Is there a complete gap above band 1 of a body-centred orthorhombic lattice with space group Imm2?

An atom in the infinite continuum has H = −∇² + V with

V = 2 cos x cos y − 2.5 cos x cos z − 2 cos y sin z.

The coordinates are the phases bᵢ·r of the conventional cell's reciprocal basis, so ∇² = ∂x² + 1.5∂y² + 2∂z², with energies in units of ħ²b₁²/2m. Reciprocal vectors G = (h, j, l) have integer entries with h + j + l even, and |G|² = h² + 1.5j² + 2l². Bound Δ = min E₂(k) − max E₁(k), over the whole Brillouin zone of the primitive cell.

Bounds are rounded outwards (lower ones down, upper ones up), and squared distances are rounded up. Percentages and bounds on Δ come from the printed numbers, unless marked “before rounding” or “by slope”.

Term by term V ≥ −(2×1 + 2.5×1 + 2×1) = −6.5, and subdividing the cell proves V ≥ v = −5.21. Treated as separate oscillators (uncertified), the wells give Δ ≈ 2.8.

well at (in units of π) | per primitive cell | V | curvatures κ | quanta √(2κ) | lowest level
(1, 0, 0.79) | 1 | −5.20 | 3.95, 4.87, 6.40 | 2.81, 3.12, 3.58 | −0.45

Symmetry and time reversal leave 1/8 of the zone, a polyhedron with corners Γ = (0, 0, 0), (1, 0, 0), (1, 1/6, 0), (0, 5/6, 0), (1, 0, 1/4), (1/2, 1/2, 1/2), (0, 0, 3/4), (1, 1/6, 1/4), (0, 5/6, 1/4) and (0, 1/6, 3/4), where |k|² ≤ 7/6. Plane waves up to a cutoff give upper bounds. On the rest H(k) ≥ d(G) = (|G| − |k|max)² − 5.21. If every d exceeds 1.3, subtracting Σ V|G⟩⟨G|V/(d − 1.3) over them (Schur) gives a lower matrix, whose levels below 1.3 are lower bounds at every k. Where a coarse search puts the edges, the two matrices give:

G² up to | waves | least d | E₁ at (1, 0, 0) | E₂ at (1/2, 1/2, 0)
8 | 27 | (√9 − 1.08)² − 5.21 ≈ −1.5 | ≤ −0.86, no lower bound | ≤ 0.38, no lower bound
14.5 | 67 | (√15.5 − 1.08)² − 5.21 ≈ 3.0 | [−1.076, −1.024] | [0.242, 0.271]
24 | 151 | (√25 − 1.08)² − 5.21 ≈ 10.2 | [−1.03575, −1.03533] | [0.26401, 0.26427]

With 151 waves, the symmetry points and corners (not all listed) show that Δ ≤ 0.27 + 1.04 = 1.31:

k | levels for V = 0 | E₁ | E₂
Γ | 0, 5/2 (×4) | [−1.26, −1.25] | [1.18, 1.19]
(1/2, 1/2, 0) | 5/8 (×2) | [−1.12, −1.11] | [0.26, 0.27]
(1/2, 0, 1/2) | 3/4 (×2) | [−1.11, −1.09] | [0.44, 0.45]
(0, 1/2, 1/2) | 7/8 (×2) | [−1.08, −1.07] | [0.43, 0.45]
(1, 0, 0) | 1 (×2) | [−1.04, −1.03] | [0.43, 0.44]

In between, use that H(k) − |k|² is affine in k. Cut the domain into nine cells and freeze the lowest state of each centre. Its energy is at least E₁ and convex in k, so the corners prove E₁ ≤ −0.47:

corners (worst 6 cells) | top Ritz value there
Γ, (1, 1/6, 0), (0, 5/6, 0), (0, 5/6, 1/4) | −0.89, −0.47, −0.76, −0.68
Γ, (1, 0, 1/4), (0, 0, 3/4), (0, 1/6, 3/4) | −0.83, −0.49, −0.77, −0.75
Γ, (1, 1/6, 0), (1/2, 1/2, 1/2), (0, 5/6, 1/4) | −0.84, −0.59, −0.80, −0.61
Γ, (1, 0, 1/4), (1/2, 1/2, 1/2), (0, 1/6, 3/4) | −0.80, −0.62, −0.82, −0.65
Γ, (1, 0, 0), (1, 0, 1/4), (1, 1/6, 1/4) | −0.66, −0.91, −0.90, −0.88
Γ, (1, 0, 0), (1, 1/6, 0), (1, 1/6, 1/4) | −0.68, −0.92, −0.92, −0.86

For E₂, cut the domain afresh, and in each cell add to the lower matrix a large multiple of the projector on the centre's lowest state. That has rank one, so the least eigenvalue μ is still at most E₂. For any point c, μ − |k − c|² is concave in k, so its least value at the corners bounds the whole cell. With rounded entries this gives E₂ ≥ −0.25:

corners (worst 6 cells) | μ there | c | squared distance to c | least difference
Γ, (1, 1/6, 0), (0, 5/6, 0), (0, 5/6, 1/4) | 0.95, 0.11, 0.35, 0.32 | (0.56, 0.46, 0.11) | 0.66, 0.35, 0.55, 0.57 | −0.25
Γ, (1, 1/6, 0), (1/2, 1/2, 1/2), (0, 5/6, 1/4) | 0.92, 0.17, 0.35, 0.28 | (0.53, 0.48, 0.12) | 0.66, 0.40, 0.30, 0.51 | −0.23
Γ, (1, 0, 1/4), (0, 0, 3/4), (0, 1/6, 3/4) | 1.07, 0.16, 0.45, 0.42 | (0.58, 0.07, 0.46) | 0.77, 0.28, 0.52, 0.52 | −0.12
Γ, (1, 0, 1/4), (1/2, 1/2, 1/2), (0, 1/6, 3/4) | 0.99, 0.22, 0.28, 0.39 | (0.56, 0.07, 0.47) | 0.77, 0.30, 0.29, 0.49 | −0.10
Γ, (1, 1/6, 0), (1/2, 1/2, 1/2), (1, 1/6, 1/4) | 0.81, 0.30, 0.33, 0.39 | (0.7, 0.3, 0.22) | 0.73, 0.22, 0.26, 0.12 | 0.07
Γ, (1, 0, 1/4), (1/2, 1/2, 1/2), (1, 1/6, 1/4) | 0.81, 0.36, 0.31, 0.40 | (0.62, 0.23, 0.33) | 0.69, 0.24, 0.19, 0.17 | 0.12

Conversely, E₁ ≥ −1.03575 at (1, 0, 0) and E₂ ≤ 0.26427 at (1/2, 1/2, 0), so Δ ≤ 1.30002. The slack is the distance to that, as a share of its size. Now bisect the worst cell repeatedly, each half keeping its parent's bound if that is better. Here the corner values and distances aren't rounded. For comparison, the last column uses only that √(E + 5.21) has slope at most 1 in k, with at least as many cells.

cells | max E₁ ≤ | min E₂ ≥ | Δ ≥ | slack | time | Δ ≥, by slope
9 + 9 | −0.47 | −0.24 | 0.23 | 82% | 0.3 s | −5.82
40 + 40 | −0.76 | 0.17 | 0.93 | 28% | 2.7 s | −3.54
200 + 200 | −0.967 | 0.259 | 1.226 | 5.7% | 16 s | −1.19
800 + 800 | −1.0316 | 0.2640 | 1.2956 | 0.34% | 56 s | −0.09

So 1.2956 ≤ Δ ≤ 1.30002, and the gap is complete. Before rounding, the cutoff's uncertainty in the two levels behind the upper bound makes up 15% of this interval. Discarding the cells whose bounds rule them out puts the minimum within 0.075 of (1/2, 1/2, 0), up to symmetry. The oscillator estimate is about 2.2 times the gap.

The same proof at other depths gives:

V scaled by | max E₁ | min E₂ | Δ
0.25 | [0.77, 0.89] | [0.66, 0.69] | [−0.23, −0.08]
0.5 | [0.28, 0.37] | [0.61, 0.63] | [0.24, 0.35]
0.75 | [−0.34, −0.27] | [0.47, 0.49] | [0.74, 0.83]
1 | [−1.03575, −1.0316] | [0.2640, 0.26427] | [1.2956, 1.30002]

The gap opens between 0.25 and 0.5 times this depth.